Lowest energy at 6 flux quanta per cell in a hexagonal lattice with plane group p6mm

A spinless charge in the infinite plane has H = (−i∇ − A)² + V, with

V = 0.05 C₁ + 0.05 C₂ + 0.05 C₃
C₁ = cos x + cos y + cos(x − y)
C₂ = cos(2x − y) + cos(x − 2y) + cos(x + y)
C₃ = cos(3x − 2y) + cos(3x − y) + cos(2x − 3y) + cos(2x + y) + cos(x − 3y) + cos(x + 2y)

The coordinates are the phases bᵢ·r of the cell's reciprocal basis, so ∇² = ∂x² + ∂x∂y + ∂y², with energies in units of ħ²b₁²/2m. Reciprocal vectors G = (h, j) have integer entries, and |G|² = h² + hj + j². Lengths are in units of 1/b₁. The field B = curl A is uniform, and B times the cell's area is 2π × 6. Bound the bottom E₀ of the spectrum.

Bounds are rounded outwards (lower ones down, upper ones up) unless marked ≈, and the factors exp(−X/2) and √(1 − exp(−X)) below are rounded up. Percentages come from the printed numbers.

The cell's area is 4π²/√0.75, so B ≈ 0.82699334, and without V the Landau levels are (2n + 1)B. Term by term V ≥ −(0.05×3 + 0.05×3 + 0.05×6) = −0.6, and subdividing the cell proves V ≥ v = −0.201. Hence E₀ ≥ B + v ≥ 0.6259. By the diamagnetic inequality, E₀ is also at least its value with no field, which plane waves put above −0.0054. To mix the two, let K = (−i∇ − A)² ≥ B and write H = 0.9K + (0.1K + V). The bracket is at least the bottom of −0.1∇² + V, which plane waves put above −0.0301. So E₀ ≥ 0.9B − 0.0301 ≥ 0.7141, better than either.

Let P project on the lowest Landau level. It turns a wave exp(iG·r) into exp(−X/2) times a unitary, with X = |G|²/2B. These are the waves of V and V²:

wave | G² | sum of coefficients' sizes ≤ | X | exp(−X/2) ≤
C₁ | 1 | 3 | 0.6046 | 0.740
C₂ | 3 | 3 | 1.814 | 0.404
C₃ | 7 | 6 | 4.23 | 0.121
C₄ = cos 2x + cos 2y + cos(2x − 2y) | 4 | 3 | 2.42 | 0.299
C₅ = cos 3x + cos 3y + cos(3x − 3y) | 9 | 3 | 5.44 | 0.066
C₆ = cos(4x − 2y) + cos(2x − 4y) + cos(2x + 2y) | 12 | 3 | 7.26 | 0.027
C₇ = cos(4x − 3y) + cos(4x − y) + cos(3x − 4y) + cos(3x + y) + cos(x − 4y) + cos(x + 3y) | 13 | 6 | 7.86 | 0.020
C₈ = cos 4x + cos 4y + cos(4x − 4y) | 16 | 3 | 9.67 | 0.008
C₉ = cos(5x − 3y) + cos(5x − 2y) + cos(3x − 5y) + cos(3x + 2y) + cos(2x − 5y) + cos(2x + 3y) | 19 | 6 | 11.5 | 0.004
C₁₀ = cos(5x − 4y) + cos(5x − y) + cos(4x − 5y) + cos(4x + y) + cos(x − 5y) + cos(x + 4y) | 21 | 6 | 12.7 | 0.002
C₁₁ = cos 5x + cos 5y + cos(5x − 5y) | 25 | 3 | 15.1 | 0.001
C₁₂ = cos(6x − 3y) + cos(3x − 6y) + cos(3x + 3y) | 27 | 3 | 16.3 | 0.001
C₁₃ = cos(6x − 4y) + cos(6x − 2y) + cos(4x − 6y) + cos(4x + 2y) + cos(2x − 6y) + cos(2x + 4y) | 28 | 6 | 16.9 | 0.001

So ‖PVP‖ ≤ 0.15×0.74 + 0.15×0.404 + 0.3×0.121 = 0.2079. Each wave leaks out of the level with amplitude √(1 − exp(−X)), so the squared coupling to higher levels is at most (0.15×0.674 + 0.15×0.915 + 0.3×0.993)² ≤ 0.2876. It's also at most ‖PV²P‖, and
V² = 0.015 + 0.015 C₁ + 0.0125 C₂ + 0.01 C₃ + 0.01625 C₄ + 0.0075 C₅ + 0.00875 C₆ + 0.005 C₇ + 0.0075 C₈ + 0.0025 C₉ + 0.0025 C₁₀ + 0.0025 C₁₁ + 0.0025 C₁₂ + 0.00125 C₁₃
makes that at most 0.015 + 0.045×0.74 + 0.0375×0.404 + 0.06×0.121 + 0.04875×0.299 + 0.0225×0.066 + 0.02625×0.027 + 0.03×0.02 + 0.0225×0.008 + 0.015×0.004 + 0.015×0.002 + 0.0075×0.001 + 0.0075×0.001 + 0.0075×0.001 ≤ 0.0884. The two blocks of H are at least B − 0.2079 ≥ 0.61909 and 3B + v ≥ 2.27998. The 2×2 matrix with that diagonal and squared coupling 0.0884 gives E₀ ≥ 0.5674, which is no improvement. From above, the level's Gaussian state damps each wave by exp(−X). Centred at (0, 1)π, where C₁ ≈ −1.00, C₂ ≈ −1.00 and C₃ ≈ −2.00, it gives E₀ ≤ 0.7901.

The unitaries for (1, 0) and (0, 1) commute up to exp(±2πi × 1/6), so they reduce to 6×6 clock and shift matrices, times phases exp(iθ₁) and exp(iθ₂). Now let P keep N levels. At each θ, Ritz's method gives an upper bound. Any E < (2N + 1)B + v is a lower one if no eigenvalue falls below it on subtracting [PV²P − (PVP)²]/[(2N + 1)B + v − E] (Schur). The best state's energy is stationary in θ, so a grid of half-spacing δ misses it by at most ½Σ|V(G)|(|h| + |j|)²δ² ≈ 3.20δ², an allowance that the lower bounds include.

N | (2N + 1)B + v | E₀ ≥ | E₀ ≤ | width/(B − E₀) | allowance for θ | time
1 | 2.28 | 0.7815 | 0.7865 | 12% | 0.00030 | 2.6 s
2 | 3.93 | 0.7837 | 0.7859 | 5.2% | 0.00030 | 2.6 s
4 | 7.24 | 0.78429 | 0.78504 | 1.8% | 0.00030 | 3.9 s
8 | 13.86 | 0.78441 | 0.78474 | 0.78% | 0.00030 | 11 s

So 0.78441 ≤ E₀ ≤ 0.78474, and the lattice lowers the energy by between 0.04225 and 0.04259. The table's percentages take B − E₀ as 0.04225. The lowest level's upper bound alone finds 96% of the proved 0.04225. At other fields:

flux quanta | B | E₀ | B − E₀
0 | 0 | [−0.0054, −0.0053] | [0.0053, 0.0054]
3 | 0.413497 | [0.3799, 0.3812] | [0.0322, 0.0336]
6 | 0.82699334 | [0.78441, 0.78474] | [0.04225, 0.04259]
12 | 1.65399 | [1.5776, 1.5777] | [0.0762, 0.0764]